Cluster expansion of a lattice gas on the bcc lattice: how to share the energy among clusters

The infinite bcc lattice consists of the integer points (x, y, z) with all three coordinates even or all odd, with metric R² = x² + y² + z². Each site has an occupation n = 0 or 1, and H = Σ V nᵢnⱼ + Σ W nᵢnⱼnₖ − Σ μ nᵢ, counting each pair once, with couplings labelled by symmetry class. W acts on every image of the triangle (0,0,0), (2,0,0), (1,1,1) (12 per site).

class | R² | example | pairs per site
1 | 3 | (0,0,0) to (1,1,1) | 4
3 | 8 | (0,0,0) to (2,2,0) | 6

Bound the ground-state energy per site, E₀, for (V₁, V₃, W, μ) = (4, 1, −1, 8), (−4, 1, 1, 11) and (5, −3, 2, 36).

Lower bounds given as decimals are rounded down. Gaps come from the printed bounds.

With spatial averages θ = ⟨n⟩, P = ⟨nᵢnⱼ⟩ and T = ⟨nᵢnⱼnₖ⟩, the energy per site is E = 4V₁P₁ + 6V₃P₃ + 12WT − μθ. If a cluster's energy ε averages to E over its symmetry images, then E₀ ≥ min ε. Equal shares divide each coefficient by the number of such terms in the cluster. Optimized shares, from a linear program, move weight between terms that are congruent under the lattice's symmetries. Consistent marginals also allow differences of congruent products that are not in H, which average to zero too. Every bound is checked exactly on all states. The clusters need not be nested, and a site's letter also stands for its value.

sites | cluster | terms in θ, P₁, P₃, T | states up to symmetry
9 | a (0,0,0), b (2,0,0), c (0,2,0), d (2,2,0), e (1,1,1), f (0,0,2), g (2,0,2), k (0,2,2), l (2,2,2) | 9, 8, 12, 12 | 44
10 | a (0,−2,0), b (−2,0,0), c (0,0,0), d (2,0,0), e (0,2,0), f (−1,−1,1), g (1,−1,1), k (−1,1,1), l (1,1,1), m (0,0,2) | 10, 16, 10, 24 | 204
13 | a (0,0,0), b (2,0,0), c (0,2,0), d (2,2,0), e (1,−1,1), f (−1,1,1), g (1,1,1), k (3,1,1), l (1,3,1), m (0,0,2), o (2,0,2), p (0,2,2), r (2,2,2) | 13, 24, 16, 44 | 708

For (4, 1, −1, 8), take particles only where z ≡ 0 mod 3 (3-site cell, C11b order). Its moments (θ, P₁, P₃, T) are (1/3, 0, 1/9, 0), so E₀ ≤ −2. The table gives a lowest state of each cluster under equal shares, and its lower bounds. Gaps, in brackets, are relative to the ordering energy (a uniformly random configuration’s energy minus this one’s), 2. Consistent marginals gain nothing over optimized shares on these clusters.

sites | lowest state | equal | optimized
9 | 000001111 | −23/9 (28%) | −2
10 | 0000111000 | −12/5 (20%) | −2
13 | 0011100000011 | −121/52 (16%) | −2

So E₀ = −2. On 9 sites equal shares pick 000001111, which, averaged over the cluster's symmetries, gives ⟨e⟩ = 0 but ⟨a⟩ = 1/2, although these are congruent.

For (−4, 1, 1, 11), take vacancies only at (0,0,0), with periods (1,1,1), (−1,3,−1), (−1,−1,3) (4-site cell, space group R-3m). Its moments are (3/4, 9/16, 1/2, 3/8), so E₀ ≤ −39/4. Gaps, in brackets, are relative to the ordering energy, −13/2 + 39/4 = 13/4. Consistent marginals gain nothing over optimized shares on these clusters.

sites | lowest state | equal | optimized
9 | 011111110 | −104/9 (56%) | −10 (7.7%)
10 | 1101111111 | −119/10 (66%) | −59/6 (2.6%)
13 | 0111110111110 | −10.530 (24%) | −39/4

So E₀ = −39/4.

For (5, −3, 2, 36), take particles only where x ≡ 0 mod 2 (2-site cell, B2 order). Its moments are (1/2, 0, 1/2, 0), so E₀ ≤ −27. Gaps, in brackets, are relative to the ordering energy, −29/2 + 27 = 25/2. Consistent marginals gain nothing over optimized shares on these clusters.

sites | lowest state | equal | optimized
9 | 111101111 | −50 (184%) | −88/3 (19%)
10 | 1111100001 | −36 (72%) | −27
13 | 1111000001111 | −927/26 (69%) | −27

So E₀ = −27.

The linear programs for the two largest clusters took 0.1 s on 10 sites and 0.5 s on 13 sites.